Anticommutation bounds for Ising bonds with mixed axes on a gyroelongated triangular bipyramid

With Pauli matrices X, Y, Z on 8 sites, H is the sum of
−3XᵢXⱼ on i–j = 2–5, 2–6, 2–7, 4–5, 4–6, 5–6
−3ZᵢZⱼ on i–j = 1–2, 1–5, 2–3, 3–6, 5–8, 6–8
−2YᵢYⱼ on i–j = 1–3, 1–4, 1–7, 3–4, 3–7, 4–8
Bound its lowest eigenvalue E₀.

Bounds, including those on the stars' eigenvalues, are rounded outwards (lower ones down, upper ones up). Percentages come from the printed bounds.

The 18 terms alone give E₀ ≥ −12×3 − 6×2 = −48. If strings P anticommute in pairs, (Σ cP)² = Σ c². Split H into such groups, and add up their minima:
  −3X₂X₅ − 3Z₂Z₃ ≥ −√18
  −3X₂X₆ − 3Z₆Z₈ ≥ −√18
  −3X₂X₇ − 3Z₁Z₂ − 2Y₁Y₇ ≥ −√22
  −3X₄X₅ − 3Z₅Z₈ − 2Y₄Y₈ ≥ −√22
  −3X₄X₆ − 3Z₃Z₆ − 2Y₃Y₄ ≥ −√22
  −3X₅X₆ − 3Z₁Z₅ ≥ −√18
  −2Y₁Y₃ ≥ −2
  −2Y₁Y₄ ≥ −2
  −2Y₃Y₇ ≥ −2
So E₀ ≥ −3×√18 − 3×√22 − 3×2 ≥ −32.800.

Halving some terms between two groups does better:
  −3X₂X₅ − 3Z₅Z₈ ≥ −√18
  −1.5X₂X₆ − 1.5Z₁Z₂ ≥ −√4.5
  −1.5X₂X₆ − 1.5Z₆Z₈ ≥ −√4.5
  −1.5X₂X₇ − 1.5Z₁Z₂ − 2Y₁Y₇ ≥ −√8.5
  −1.5X₂X₇ − 1.5Z₂Z₃ − 2Y₃Y₇ ≥ −√8.5
  −3X₄X₅ − 3Z₁Z₅ − 2Y₁Y₄ ≥ −√22
  −1.5X₄X₆ − 1.5Z₃Z₆ − 2Y₃Y₄ ≥ −√8.5
  −1.5X₄X₆ − 1.5Z₆Z₈ − 2Y₄Y₈ ≥ −√8.5
  −3X₅X₆ − 1.5Z₃Z₆ ≥ −√11.25
  −1.5Z₂Z₃ − 2Y₁Y₃ ≥ −2.5
So E₀ ≥ −√18 − 2×√4.5 − 4×√8.5 − √22 − √11.25 − 2.5 ≥ −30.692.

Or split H into stars, each with half of each of one site's bonds. Their lowest eigenvalues are at least −4.243 for {1,3,4}, −5.409 for {2,5,6}, −2.501 for {7} and −3.163 for {8}, so E₀ ≥ −34.62.

From above, take a stabilizer state with X₂X₅ = X₂X₆ = X₄X₅ = Y₁Y₃ = Y₁Y₇ = +1. Then X₄X₆ = X₂X₅·X₂X₆·X₄X₅ = +1, X₅X₆ = X₂X₅·X₂X₆ = +1 and Y₃Y₇ = Y₁Y₃·Y₁Y₇ = +1. The other 10 terms average 0, as each anticommutes with one of these (X₂X₇ with Y₁Y₇, Z₁Z₂ with X₂X₅, Z₁Z₅ with X₂X₅, Z₂Z₃ with X₂X₅, Z₃Z₆ with X₂X₆, Z₅Z₈ with X₂X₅, Z₆Z₈ with X₂X₆, Y₁Y₄ with X₄X₅, …). So E₀ ≤ −5×3 − 3×2 = −21.

Diagonalization certifies −27.46464 ≤ E₀ ≤ −27.46463. Relative to that upper bound, the groups are 12% off, the stars 26% and the stabilizer state 24%. A moment bound minimizes ⟨H⟩ requiring only ⟨O†O⟩ ≥ 0, for O in the span of 1 and:
  the 24 single Paulis (28 moments after symmetry): no gain over −48
  the 18 terms, knowing only which anticommute (Lovász): E₀ ≥ −30.390, 11% off
  the terms, with their true products (66 moments): E₀ ≥ −29.767, 8.4% off
  + all strings on a site or bond (392 moments, 0.1 s): E₀ ≥ −28.642, 4.3% off
  + products of touching terms (494 moments, 0.2 s): E₀ ≥ −27.683, 0.80% off
  + products of any two terms (785 moments, 1 s): E₀ ≥ −27.4647, <0.001% off

Uncertified means of each type of term:
term | Lovász | last relaxation | a ground state
XX | 0.674 | 0.683 | 0.683
ZZ | 0.592 | 0.428 | 0.428
YY | 0.634 | 0.623 | 0.623